The one-dimensional soft-Coulomb model of [He–He–H–H]²⁺

Four electrons on a continuous line repel by w(r) = 1/√(r² + 0.25), in atomic units. Fixed nuclei of charges 2, 2, 1 and 1 at x = −6, −2, 2 and 6 attract each with v(x) = −2/√((x + 6)² + 0.25) − 2/√((x + 2)² + 0.25) − 1/√((x − 2)² + 0.25) − 1/√((x − 6)² + 0.25). E is the lowest triplet, and E′ the second triplet. Nuclear repulsion is not included.

Bounds, including those on v, orbital energies and Onsager's cost, are rounded outwards (lower ones down, upper ones up). Gaps come from the printed numbers.

Cutting the line at ±13 with Neumann conditions can only lower E, and v ≥ −0.586 outside. With one, two, three or four electrons out there, their repulsion dropped and the rest bounded as below, the energy is at least −8.719 − 0.586 = −9.305, −6.701 − 2 × 0.586 = −7.873, −3.565 − 3 × 0.586 = −5.323 or −4 × 0.586 = −2.344. So a lower bound for |x| < 13 holds on the whole line, up to −9.305.

At the nuclei, v(−6) = −4 − 2/√16.25 − 1/√64.25 − 1/√144.25 = −4.704, v(−2) = −2/√16.25 − 4 − 1/√16.25 − 1/√64.25 = −4.869, v(2) = −2/√64.25 − 2/√16.25 − 2 − 1/√16.25 = −2.994 and v(6) = −2/√144.25 − 2/√64.25 − 1/√16.25 − 2 = −2.664. Inside the cuts, orbitals 1 to 7 have energies of at least −3.565, −3.398, −2.227, −2.102, −1.862, −1.778, −1.422. Dropping w gives E ≥ −2 × 3.565 − 3.398 − 2.227 = −12.755.

Onsager: w is positive definite, so the four electrons with countercharges 1.1, 1.1, 0.5 and 0.3 at −6, −2, 2 and 6 have energy ≥ 0, self-terms included. In place of their repulsion, v becomes −0.9/√((x + 6)² + 0.25) − 0.9/√((x + 2)² + 0.25) − 0.5/√((x − 2)² + 0.25) − 0.7/√((x − 6)² + 0.25), at a cost of ½(4 + 1.1² + 1.1² + 0.5² + 0.3²)w(0) + 1.91w(4) + 0.88w(8) + 0.33w(12) ≤ 7.372. The new levels inside the cuts give E ≥ −2 × 1.495 − 1.382 − 1.103 − 7.372 = −12.847, worse than dropping w.

A preliminary trial state gives E ≤ −10.22. Bazley's inequality w ≥ P[P(w + c)⁻¹P]⁻¹P − c holds for any projection P and shift c > 0. If P keeps the orbital products with energy under the cutoff −10.22 + 6c, all others stay at or above −10.22, and a finite matrix gives the bound. Projected singly, the pairs in the orbitals (1,1,2,3), even or odd under exchange, would trade means for harmonic means:
pair | number | ⟨w⟩ | 1/⟨1/(w + 0.1)⟩ − 0.1
(1,1) even | 1 | 1.364 | 1.175
(1,2) odd | 1.5 | 0.273 − 0.008 ≈ 0.265 | 0.256
(1,2) even | 0.5 | 0.273 + 0.008 ≈ 0.281 | 0.260
(1,3) odd | 1.5 | 0.362 − 0.023 ≈ 0.339 | 0.289
(1,3) even | 0.5 | 0.362 + 0.023 ≈ 0.385 | 0.297
(2,3) odd | 1 | 0.164 − 0.003 ≈ 0.161 | 0.144
First order is about −12.755 + 1.364 + 1.5 × 0.265 + 0.5 × 0.281 + 1.5 × 0.339 + 0.5 × 0.385 + 0.161 ≈ −9.991. The cutoff −9.62 keeps 180 triplets and gives −10.342. The best trial state's main configurations in the first eight orbitals have these uncertified weights.
orbitals | energy | in that matrix's lowest state | in the best trial state
(1,1,2,3) | −2 × 3.565 − 3.398 − 2.227 = −12.755 | 0.5310 | 0.5736
(1,1,2,5) | −2 × 3.565 − 3.398 − 1.862 = −12.390 | 0.3066 | 0.2237
(1,1,2,4) | −2 × 3.565 − 3.398 − 2.102 = −12.630 | 0.0890 | 0.0938
(1,2,2,3) | −3.565 − 2 × 3.398 − 2.227 = −12.588 | 0.0419 | 0.0558
(1,2,2,4) | −3.565 − 2 × 3.398 − 2.102 = −12.463 | 0.0057 | 0.0074
(1,2,3,7) | −3.565 − 3.398 − 2.227 − 1.422 = −10.612 | 0.0025 | 0.0052
(1,1,2,7) | −2 × 3.565 − 3.398 − 1.422 = −11.950 | 0.0033 | 0.0042
all others | – | 0.0200 | 0.0363

Rayleigh–Ritz with walls at ±13 gives upper bounds, and gaps are relative to w's effect, 2.49.
c | cutoff | Neumann states | lower | upper | gap | time
0.1 | −9.62 | 180 | −10.35 | −10.24 | 4.4% | 0.11 s
0.3 | −8.42 | 584 | −10.305 | −10.255 | 2.0% | 0.28 s
0.5 | −7.22 | 1570 | −10.289 | −10.261 | 1.1% | 1.7 s
At the fixed cutoff −8.42, c = 0.015 gives −10.322, c = 0.15 gives −10.312, c = 0.3 gives −10.305 and c = 0.33 gives only the omitted states' −8.42 − 6 × 0.33 = −10.4. Altogether −10.289 ≤ E ≤ −10.261.

The same method encloses the other state.
state | bound without w (inside the cuts) | main orbitals and weight | lower | upper | minus E
second triplet | −12.630 | (1,2,2,3), 64% | −10.251 | −10.200 | [0.010, 0.089]

Moving the four nuclei gives:
spacings | nuclear repulsion | that plus E | E′ − E (≥ 0 by definition)
3, 3, 3 | 7w(3) + 4w(6) + 2w(9) = 3.1878 | [−7.978, −7.934] | [0.096, 0.188]
3.5, 3.5, 3.5 | 7w(3.5) + 4w(7) + 2w(10.5) = 2.7401 | [−7.929, −7.883] | [0.038, 0.135]
4, 4, 4 | 7w(4) + 4w(8) + 2w(12) = 2.40203 | [−7.887, −7.858] | [0.010, 0.089]
4.5, 4.5, 4.5 | 7w(4.5) + 4w(9) + 2w(13.5) = 2.1378 | [−7.891, −7.840] | [0, 0.091]
5.5, 5.5, 5.5 | 7w(5.5) + 4w(11) + 2w(16.5) = 1.7519 | [−7.903, −7.831] | [0, 0.102]